Levels of the one-dimensional well (1 + 10x²)/(1 + x²)⁴, from integrals of the potential

On the whole line, H = −d²/dx² − g v(x), with v = (1 + 10x²)/(1 + x²)⁴. Write its levels as −κ², with κ₁ > κ₂ > …. Bound κ₁ for g = 0.15, 0.5, 1.3, 2.5, 5 and 12, using only integrals of v and its derivatives. Relative errors are in brackets.

Bounds are rounded outwards (lower ones down, upper ones up). Percentages come from the printed numbers.

The Faddeev–Zakharov trace identities say that Σκ = I₁ + m₀, Σκ³ = I₃ − 3m₂, Σκ⁵ = I₅ + 5m₄ and Σκ⁷ = I₇ − 7m₆. The I are the Korteweg–de Vries integrals below, and mₙ = −∫₀^∞ kⁿ ln|t(k)| dk/π, where t is the transmission amplitude. Since |t| ≤ 1, the mₙ are moments of a positive measure, and dropping them gives bounds that alternate in direction.

Here v′ = −12x(5x² − 1)/(1 + x²)⁵ and v″ = 12(1 − 24x² + 35x⁴)/(1 + x²)⁶. Over the whole line, and enclosed in interval arithmetic,
∫v = 15π/16 ≈ 2.945243
∫v² = 1989π/2048 ≈ 3.051088
∫v³ = 608049π/524288 ≈ 3.643498
∫v⁴ = 97680045π/67108864 ≈ 4.572733
∫v′² = 1485π/1024 ≈ 4.555923
∫vv′² = 179163π/131072 ≈ 4.2942594
∫v″² = 55575π/2048 ≈ 85.250982

I₁ = (1/4)∫gv ≈ 0.7363108g
I₃ = (3/16)∫g²v² ≈ 0.5720790g²
I₅ = (5/32)∫(g³v³ − g²v′²/2) ≈ 0.5692966g³ − 0.3559315g²
I₇ = (35/256)∫(g⁴v⁴ − 2g³vv′² + g²v″²/5) ≈ 0.6251783g⁴ − 1.174212g³ + 2.331082g²

For g ≤ 1.3 there is exactly one level: I₁ > 0 requires one, a wall at x = 0 removes at most one, and a validated node count finds none on either side of it. So κ₁ lies above I₁ and I₅^(1/5) (if I₅ > 0), and below I₃^(1/3) and I₇^(1/7). Cauchy–Schwarz does better: m₂² ≤ m₀m₄ raises the lower bound, and m₄² ≤ m₂m₆ lowers the upper one. Errors are measured from the middle of the node count's interval.
- g = 0.15: the four integrals are about 0.110447, 0.0128718, −0.00608708 and 0.0488029. So κ₁ is above 0.110 (41%), and below 0.235 (25%) and 0.650 (247%). Cauchy–Schwarz leaves 0.121 (35%) to 0.230 (23%), and node counting gives 0.1874 < κ₁ < 0.1875.
- g = 0.5: the four integrals are about 0.368155, 0.143020, −0.0178208 and 0.475068. So κ₁ is above 0.368 (26%), and below 0.523 (5.1%) and 0.900 (81%). Cauchy–Schwarz leaves 0.432 (13%) to 0.517 (3.9%), and node counting gives 0.4977 < κ₁ < 0.4978.
- g = 1.3: the four integrals are about 0.957204, 0.966814, 0.649220 and 3.14536. So κ₁ is above 0.957 (2.1%) and 0.917 (6.2%), and below 0.989 (1.2%) and 1.178 (21%). Cauchy–Schwarz leaves 0.9675 (1.0%) to 0.9805 (0.34%), and node counting gives 0.97722 < κ₁ < 0.97723.

With any number of levels, κ₁³ ≤ I₃, κ₁⁷ ≤ I₇ and κ₁² ≥ I₅/I₃. If κ₁³ has to exceed I₃/2, then κ₁⁵ + (I₃ − κ₁³)^(5/3) ≥ I₅ is stronger.
- g = 2.5: the four integrals are about 1.84078, 3.57549, 6.67069 and 20.6432. So κ₁ is below 1.530 (3.1%) and 1.542 (3.9%), and above 1.36 (8.3%) and 1.444 (2.7%). As I₁ exceeds the best upper bound, there are at least two levels. Node counting gives 1.4834 < κ₁ < 1.4835, and numerically κ ≈ 1.483 and 0.5585, whose cubes make up 96% of I₃.
- g = 5: the four integrals are about 3.68155, 14.3020, 62.2638 and 302.237. So κ₁ is below 2.43 (8.4%) and 2.262 (0.95%), and above 2.08 (7.2%) and 2.2317 (0.40%). As I₁ exceeds the best upper bound, there are at least two levels. Node counting gives 2.24077 < κ₁ < 2.24078, and numerically κ ≈ 2.2408, 1.4415 and 0.015381, whose cubes make up 99.6% of I₃.
- g = 12: the four integrals are about 8.83573, 82.3794, 932.490 and 11270.3. So κ₁ is below 4.36 (19%) and 3.80 (3.9%), and above 3.36 (8.1%). As I₁ exceeds twice the best upper bound, there are at least three levels. Node counting gives 3.657 < κ₁ < 3.658, and numerically κ ≈ 3.658, 3.052, 1.679 and 0.5913, whose cubes make up 99.9% of I₃.